The best shape of cluster for the Hubbard model on the square lattice of staggered dimers at n = 5/8

Spin-½ electrons move on an infinite two-dimensional lattice with sites A and B in each cell. Each cell's bonds, with the far end's cell offset in brackets, are of three types:
  α (dimers): A–B, with t = 1
  β (between dimers): B–A(1,0), B–A(0,1), with t = 0.7
  γ (between dimers): B–A(1,1), with t = 0.7
Each site has four bonds.

  H = −Σ_bonds t T_ij + Σ_sites U d_i,

with T_ij = Σ_σ (c†_iσ c_jσ + h.c.), n_i = n_i↑ + n_i↓ and d_i = n_i↑ n_i↓. Here U = 12. There are n = 5/8 electrons per site, or 5/4 per cell, and e is the ground-state energy per site.

Which of these clusters of five sites gives the highest lower bound on e? Sites are named by position, so B10 is site B of cell (1,0).
  (a) B00 A01 A11 B11 A22
  (b) A00 B00 B01 A11 A12
  (c) A01 B01 B10 A11 A12
  (d) A00 B00 B01 B10 A11
  (e) A00 B00 A01 A10 A11
  (f) A00 B00 A01 B01 A12
  (g) B00 A01 B01 A02 A11
  (h) B00 A01 B01 A10 A11
  (i) A00 B00 A01 B01 A11

Bounds are rounded outwards (lower ones down, upper ones up). Gaps come from the printed numbers.

Averaging a ground state over the lattice's symmetries keeps its energy and gives equivalent terms equal means. All sites are equivalent. So if a cluster operator h has the same total coefficient, for each type of term, as one cell of H − μ Σ n_i, then 2e − 1.25μ = ⟨h⟩, which is at least the lowest level λ of h over all sectors of particle number and Sᶻ. Each bound has its own best μ, and a cluster's means refer to a mixture of the lowest states of h with the right density. A cell has one α bond, two β bonds and one γ bond, so with the sites numbered as listed, equal weights are:
cluster | bonds | shape | weight of a bond (α, β, γ) | of a site
(a) | α 34, β 12, γ 13 45 | path | 1, 2, 1/2 | 2/5
(b) | α 12, β 34, γ 24 35 | path | 1, 2, 1/2 | 2/5
(c) | α 12, β 24 34, γ 25 | tree | 1, 1, 1 | 2/5
(d) | α 12, β 35 45, γ 25 | tree | 1, 1, 1 | 2/5
(e) | α 12, β 23 24, γ 25 | star | 1, 1, 1 | 2/5
(f) | α 12 34, β 23, γ 45 | path | 1/2, 2, 1 | 2/5
(g) | α 23, β 12 34 35, γ 15 | 4-ring, one dangling site | 1, 2/3, 1 | 2/5
(h) | α 23, β 12 14 35, γ 15 | 4-ring, one dangling site | 1, 2/3, 1 | 2/5
(i) | α 12 34, β 23 45, γ 25 | 4-ring, one dangling site | 1/2, 1, 1 | 2/5

Upper bounds come from trial states. Uncorrelated sites, filled at random so as to minimize just the on-site terms, have energy 0. A Hartree–Fock state (local spins up to 0.31, a net spin of 0.31 per site) gives e ≤ −0.6152. Separate strips holding 7/8 of the bonds, in matrix-product states of bond dimension 120, give e ≤ −0.6915. A gap is the distance from a lower bound to −0.6915, relative to the energy 0.6915 gained over the uncorrelated sites.

Each bound is at its best μ. N lists the particle numbers in one optimal mixture, with uncertified probabilities.
cluster | equal weights | optimized weights | gap | N | seconds
(a) | −1.3496 | −1.2842 | 86% | 3 (0.875), 4 (0.125) | 0.2
(b) | −1.3663 | −1.2805 | 85% | 3 (0.875), 4 (0.125) | 0.1
(c) | −1.2444 | −1.1518 | 67% | 3 (0.875), 4 (0.125) | 0.1
(d) | −1.2347 | −1.2040 | 74% | 3 (0.875), 4 (0.125) | <0.1
(e) | −1.1014 | −1.0238 | 48% | 2 (0.33), 3 (0.21), 4 (0.46) | 0.2
(f) | −1.3253 | −1.2399 | 79% | 3 (0.875), 4 (0.125) | 0.1
(g) | −1.1510 | −1.0893 | 58% | 3 (0.875), 4 (0.125) | 0.1
(h) | −1.1595 | −1.0922 | 58% | 3 (0.875), 4 (0.125) | 0.2
(i) | −1.1147 | −1.0586 | 53% | 3 (0.875), 4 (0.125) | 0.1

Cluster (e) is best either way. More bonds do not settle it: (g) has 5, against 4 in (e). Reweighting helps (c) most, by 0.0926.

The weights of (a), at μ = 0.38, round to
  h = −T_34 − 1.4 T_12 − 0.63 T_13 − 0.07 T_45 + 8.18 d_1 + 5.61 d_2 + 5.89 d_3 + 4.19 d_4 + 0.13 d_5 − 0.26 n_1 − 0.19 n_2 − 0.15 n_3 − 0.14 n_4 − 0.02 n_5.
With 0, 1, 2, … electrons the lowest levels are about 0.00, −1.83, −2.98, −3.043, −3.042, −2.91, −2.44, 1.83, 7.35, 13.81, 22.48. The proved minimum gives e ≥ [−3.0434 + 0.38 × 1.25]/2 = −1.2842.

The weights of (i), at μ = 1.19, round to
  h = −0.34 T_12 − 0.66 T_34 − 0.85 T_23 − 0.55 T_45 − 0.7 T_25 + 0.39 d_1 + 8.08 d_2 + 5.89 d_3 + 5.35 d_4 + 4.29 d_5 − 0.02 n_1 − 0.6 n_2 − 0.67 n_3 − 0.5 n_4 − 0.59 n_5.
The levels are about 0.00, −2.02, −3.43, −3.605, −3.603, −3.44, −2.92, 0.80, 5.39, 11.33, 19.24. The proved minimum gives e ≥ [−3.6049 + 1.19 × 1.25]/2 = −1.0587. A separate certificate, not shown, has less rounded coefficients, and its own minimum over all particle numbers gives −1.0586.

For (e), at μ = 0.52, h is the sum over rows of the coefficient times the average of the operators.
operators | equal share | mean at equal shares (uncertified) | optimized coefficient, rounded
d_i, total 24:
  d_1 | 1/5 | 0.01 | 4.24
  d_2 | 1/5 | 0.05 | 13.54
  d_3, d_4 | 2/5 | 0.004 | 4.15
  d_5 | 1/5 | 0.004 | 2.07
n_i, total −1.04:
  n_1 | 1/5 | 0.53 | −0.22
  n_2 | 1/5 | 0.68 | −0.48
  n_3, n_4 | 2/5 | 0.64 | −0.23
  n_5 | 1/5 | 0.64 | −0.11
The terms that leave no choice add −T_12 − 1.4(T_23 + T_24)/2 − 0.7 T_25.
The levels are about 0.00, −1.90, −2.698, −2.699, −2.697, −2.18, −0.31, 1.58, 4.04, 8.62, 21.92. The proved minimum gives e ≥ [−2.6991 + 0.52 × 1.25]/2 ≥ −1.0246. A separate certificate with less rounded coefficients gives −1.0238. Equal weights let ⟨n_2⟩ exceed ⟨n_1⟩ by 0.15, and the optimum brings both to about 0.63.

The gap 0.3323 of (e) splits among the terms of H by the difference of their uncertified means:
term | coefficient per site | mean in the bound | in the best trial state | part of the gap
T_ij on α bonds | −0.5 | 0.84919 | 0.69708 | 0.076
T_ij on β bonds | −0.7 | 0.70411 | 0.39294 | 0.218
T_ij on γ bonds | −0.35 | 0.70421 | 0.41447 | 0.101
d_i | 12 | 0.01169 | 0.00643 | −0.063

Two shapes can share H, each adding its own λ. Pairing (e) with (a), (b), (c), (d), (f), (g), (h) or (i) gains nothing at this precision.

Result: −1.0238 ≤ e ≤ −0.6915, a gap of 48%. The lower bound comes from the separate certificate for cluster (e). The best mean-field energy found, −0.6152, is too high by 0.0763 to 0.4086.

With U tripled, the optimized bounds become (a) −1.1206, (b) −1.1189, (c) −1.0179, (d) −1.0581, (e) −0.9096, (f) −1.0858, (g) −0.9601, (h) −0.9635 and (i) −0.9491, so the lead is unchanged.